Heisenberg network of six spins with a staggered mode

With Pauli matrices X, Y, Z, and no cut-off on the quanta, whose energy is the unit,
H = h + a†a + gV(a + a†), g = 0.3,
h = 0.5(X₁X₂ + Y₁Y₂ + Z₁Z₂ + X₂X₃ + Y₂Y₃ + Z₂Z₃ + X₂X₅ + Y₂Y₅ + Z₂Z₅ + X₂X₆ + Y₂Y₆ + Z₂Z₆ + X₃X₄ + Y₃Y₄ + Z₃Z₄ + X₄X₅ + Y₄Y₅ + Z₄Z₅ + X₄X₆ + Y₄Y₆ + Z₄Z₆),
V = Z₁ − Z₂ + Z₃ − Z₄ + Z₅ + Z₆.
Enclose the lowest energy E.

Bounds are rounded outwards (lower ones down, upper ones up). Gaps come from the printed numbers.

h has the lowest level −5.446. With |A|² = A†A, dropping |a + gV|² leaves h − 0.09V² ≥ −7.871, where
V² = 6 − 2(Z₁Z₂ − Z₁Z₃ + Z₁Z₄ − Z₁Z₅ − Z₁Z₆ + Z₂Z₃ − Z₂Z₄ + Z₂Z₅ + Z₂Z₆ + Z₃Z₄ − Z₃Z₅ − Z₃Z₆ + Z₄Z₅ + Z₄Z₆ − Z₅Z₆).
The bound ignores the commutators
C = [h, V] = 2i(X₁Y₂ − Y₁X₂ − X₂Y₃ + Y₂X₃ − X₂Y₅ + Y₂X₅ − X₂Y₆ + Y₂X₆ + X₃Y₄ − Y₃X₄ − X₄Y₅ + Y₄X₅ − X₄Y₆ + Y₄X₆),
D = [V, C] = −8(X₁X₂ + Y₁Y₂ + X₂X₃ + Y₂Y₃ + X₂X₅ + Y₂Y₅ + X₂X₆ + Y₂Y₆ + X₃X₄ + Y₃Y₄ + X₄X₅ + Y₄Y₅ + X₄X₆ + Y₄Y₆),
C†C = 56 − 8(Z₁Z₂ − X₁X₃ − Y₁Y₃ − X₁X₅ − Y₁Y₅ − X₁X₆ − Y₁Y₆ + Z₂Z₃ + Z₂Z₅ + Z₂Z₆ + Z₃Z₄ + Z₄Z₅ + Z₄Z₆) + 24(X₂X₄ + Y₂Y₄) + 16(X₃X₅ + Y₃Y₅ + X₃X₆ + Y₃Y₆ + X₅X₆ + Y₅Y₆) + 8(X₁Y₂X₃Y₄ − X₁Y₂Y₃X₄ − Y₁X₂X₃Y₄ + Y₁X₂Y₃X₄ − X₁Y₂X₄Y₅ + X₁Y₂Y₄X₅ + Y₁X₂X₄Y₅ − Y₁X₂Y₄X₅ − X₁Y₂X₄Y₆ + X₁Y₂Y₄X₆ + Y₁X₂X₄Y₆ − Y₁X₂Y₄X₆ − X₂X₃Y₄Y₅ − X₂Y₃Y₄X₅ − Y₂X₃X₄Y₅ − Y₂Y₃X₄X₅ − X₂X₃Y₄Y₆ − X₂Y₃Y₄X₆ − Y₂X₃X₄Y₆ − Y₂Y₃X₄X₆ − X₂Y₄X₅Y₆ − X₂Y₄Y₅X₆ − Y₂X₄X₅Y₆ − Y₂X₄Y₅X₆) + 16(X₂Y₃X₄Y₅ + Y₂X₃Y₄X₅ + X₂Y₃X₄Y₆ + Y₂X₃Y₄X₆ + X₂X₄Y₅Y₆ + Y₂Y₄X₅X₆).

Eigenstates have ⟨[H, Va]⟩ = ⟨(C − V)a − gV²⟩ = 0. Adding cg times this and its adjoint turns the square into |a + g(1 − c)V − gcC|², and leaves h − g²[(1 + c²)V² − c(1 − c)D + c²C†C]. Its lowest level, a lower bound on E for any c, is at least −7.790 at c = 0.03, −7.753 at 0.05, −7.719 at 0.1, −7.772 at 0.15 and −7.919 at 0.2 (near the best of eleven values tried, 30 ms in all). For c = 0.1 the operator is
h − 0.0909V² + 0.0081D − 0.0009C†C.

The adiabatic bound works with the coordinate q = (a + a†)/2 instead. The zero-point energy of an oscillator of frequency κ gives a†a ≥ (1 − κ²)q² − (1 − κ)/2, and what is left can be minimized at each q. The lowest level of h + 0.6qV is concave in q, so it lies above its chords, and its slope is at most 3.6 in size. At q = 0, ±0.4, …, ±2.4 it is at least −5.446, −6.476, −7.648, −8.9, −10.201, −11.534, −12.889. With κ = 0.1 the worst piece is −4.869 − 3.3325q + 0.99q² − 0.45, at q ≈ 1.683, so E ≥ −8.124. A finer and wider grid gives −8.121 at κ = 0.1, and a coherent state at q = 1.7 gives E ≤ −7.641.

Ritz gives −6.353 with 1 quantum, −6.885 with 2, −7.415 with 4, −7.655 with 8 and −7.6657879 with 16. From below, E ≥ x if every 64×64 pivot Fₙ = h + n − x − (n + 1)g²VFₙ₊₁⁻¹V is positive, where a completed square shows Fₙ ≥ n/2 for large n. With that and Ritz at 29 quanta, E is in [−7.6657882, −7.6657881] (0.2 s). Relative to the shift from h's level (≈ 2.22) the gaps are 9.2% (square), 2.4% (commutator) and 21% (adiabatic).

uncertified means | h | V² | D | C†C
lowest level at c = 0 | −5.14 | 30.33 | 35.71 | 98.18
at c = 0.1 | −5.00 | 31.70 | 31.12 | 102.97
Ritz state, with ⟨a†a⟩ ≈ 2.7 | −4.92 | 32.04 | 29.42 | 108.11

As g varies, with the lower bounds on the left:
g | square | commutator (c) | adiabatic (κ) | E | coherent state
0.075 | −5.574 | −5.552 (0.15) | −5.777 (0.7) | [−5.543, −5.542] | −5.534
0.15 | −5.981 | −5.905 (0.15) | −6.240 (0.4) | [−5.874, −5.873] | −5.847
0.225 | −6.724 | −6.598 (0.1) | −6.972 (0.15) | [−6.546, −6.545] | −6.516
0.3 | −7.871 | −7.719 (0.1) | −8.121 (0.1) | [−7.666, −7.665] | −7.641
0.45 | −11.507 | −11.374 (0.05) | −11.815 (0.05) | [−11.333, −11.332] | −11.321
0.6 | −16.932 | −16.834 (0.03) | −17.299 (0) | [−16.803, −16.802] | −16.794